Sharing the kinetic energy among the terms of the potential −0.5/√r + 0.5r³ + r⁴

In the continuum in three dimensions, H = −∇² + V(r) (ħ = 1, mass ½), with V(r) = −0.5/√r + 0.5r³ + r⁴. Bound the lowest level E for ℓ = 0, ℓ = 2 and ℓ = 4 by splitting H into three one-term problems. Errors, in brackets, are relative to the kinetic energy.

Bounds are rounded outwards (lower ones down, upper ones up), and the scaled levels ε are rounded down. Errors come from the printed numbers.

Give each term a share x of T = −∇². The lowest level of a sum is at least the sum of the lowest levels, which by scaling are 0.5^(4/3) ε/x^(1/3) for −0.5/√r, 0.5^(2/5) x^(3/5) ε for 0.5r³ and x^(2/3) ε for r⁴. Each ε is the level for coefficients of unit size. It depends on λ, where the centrifugal term is (λ² − ¼)/r². Validated node counts bound ε from below. The best shares make ⟨T⟩ equal in the pieces' own ground states. Next, λ²/r² can have its own shares y, so that a piece's kinetic part is proportional to x(−d²/dr² − 1/(4r²)) + yλ²/r², and its own λ is λ√(y/x). The best y make the pieces agree on ⟨1/r²⟩ too. Moments are uncertified, as is a piece's slack, which is its energy in the true state minus its lowest level. Errors are measured from the middle of the true level's interval.

For ℓ = 0, λ = 0.5, and the true level has 3.68650 < E < 3.68651, ⟨T⟩ ≈ 2.83 and ⟨1/r²⟩ ≈ 3.52. With ε = −0.438042, 3.45056 and 3.79967, equal shares give −0.251 + 1.353 + 1.827, or E ≥ 2.92 (27%), and ⟨T⟩ ≈ 0.251, 2.43 and 3.65. Shares 0.0541, 0.229 and 0.7169 give −0.4596 + 1.0799 + 3.0436, or E ≥ 3.663 (0.83%), with ⟨T⟩ ≈ 2.83, 2.83 and 2.83, and ⟨1/r²⟩ ≈ 5.02, 3.56 and 3.42. With both kinds of share:
term | x | y | own λ | ε | level | ⟨1/r²⟩ | share of slack
−0.5/√r | 0.032 | 0.0994 | 0.88123 | −0.36065 | −0.45081 | 3.54 | 85%
0.5r³ | 0.23 | 0.232 | 0.50217 | 3.45622 | 1.08449 | 3.54 | 6%
r⁴ | 0.738 | 0.6686 | 0.47591 | 3.72618 | 3.04300 | 3.54 | 9%
This sums to E ≥ 3.6766 (0.35%), so y removes 58% of the error. The radial function exp(−½(r/b)²) has ⟨H⟩ ≈ 1.5/b² − 0.511383/√b + 1.12838b³ + 3.75b⁴. At b = 0.724 that is 2.8616 − 0.6010 + 0.4282 + 1.0304, so E ≤ 3.720 (1.2%). The radial function exp(−½(r/b)^2.3) has ⟨H⟩ ≈ 1.874426/b² − 0.533407/√b + 0.802288b³ + 2.32226b⁴. At b = 0.814 that is 2.82891 − 0.59122 + 0.43272 + 1.01955, so E ≤ 3.6900 (0.12%).

For ℓ = 2, λ = 2.5, and the true level has 11.52105 < E < 11.52106, ⟨T⟩ ≈ 7.85 and ⟨1/r²⟩ ≈ 0.857. With ε = −0.221506, 9.14901 and 10.8424, equal shares give −0.127 + 3.587 + 5.212, or E ≥ 8.67 (36%), and ⟨T⟩ ≈ 0.127, 6.46 and 10.4. Shares 0.0151, 0.204 and 0.7809 give −0.3556 + 2.6714 + 9.1944, or E ≥ 11.510 (0.14%), with ⟨T⟩ ≈ 7.85, 7.86 and 7.85, and ⟨1/r²⟩ ≈ 1.01, 0.872 and 0.851. With both kinds of share:
term | x | y | own λ | ε | level | ⟨1/r²⟩
−0.5/√r | 0.0054 | 0.0193 | 4.7263 | −0.154643 | −0.34980 | 0.855
0.5r³ | 0.19 | 0.211 | 2.6345 | 9.56041 | 2.67496 | 0.858
r⁴ | 0.8046 | 0.7697 | 2.4452 | 10.6281 | 9.19409 | 0.857
This sums to E ≥ 11.5192 (0.024%), so y removes 83% of the error. The radial function r² exp(−½(r/b)^2.4) has ⟨H⟩ ≈ 5.178016/b² − 0.419242/√b + 2.00213b³ + 7.04768b⁴. At b = 0.812 that is 7.85328 − 0.46525 + 1.07192 + 3.06387, so E ≤ 11.5239 (0.036%).

For ℓ = 4, λ = 4.5, and the true level has 20.70030 < E < 20.70031, ⟨T⟩ ≈ 13.8 and ⟨1/r²⟩ ≈ 0.541. With ε = −0.159171, 15.5358 and 19.3012, equal shares give −0.09 + 6.09 + 9.28, or E ≥ 15.2 (40%), and ⟨T⟩ ≈ 0.0911, 11.0 and 18.6. Shares 0.00771, 0.187 and 0.80529 give −0.31975 + 4.30553 + 16.70651, or E ≥ 20.6922 (0.059%), with ⟨T⟩ ≈ 13.8, 13.8 and 13.8, and ⟨1/r²⟩ ≈ 0.600, 0.547 and 0.539. With both kinds of share:
term | x | y | own λ | ε | level | ⟨1/r²⟩
−0.5/√r | 0.0024 | 0.00899 | 8.7094 | −0.106664 | −0.31616 | 0.541
0.5r³ | 0.17 | 0.191 | 4.7699 | 16.437 | 4.30209 | 0.542
r⁴ | 0.8276 | 0.80001 | 4.4244 | 18.9605 | 16.71335 | 0.541
This sums to E ≥ 20.6992 (0.0080%), so y removes 86% of the error. The radial function r⁴ exp(−½(r/b)^2.4) has ⟨H⟩ ≈ 8.680035/b² − 0.37479/√b + 3.46323b³ + 14.14372b⁴. At b = 0.792 that is 13.83793 − 0.42114 + 1.72051 + 5.56499, so E ≤ 20.7023 (0.014%).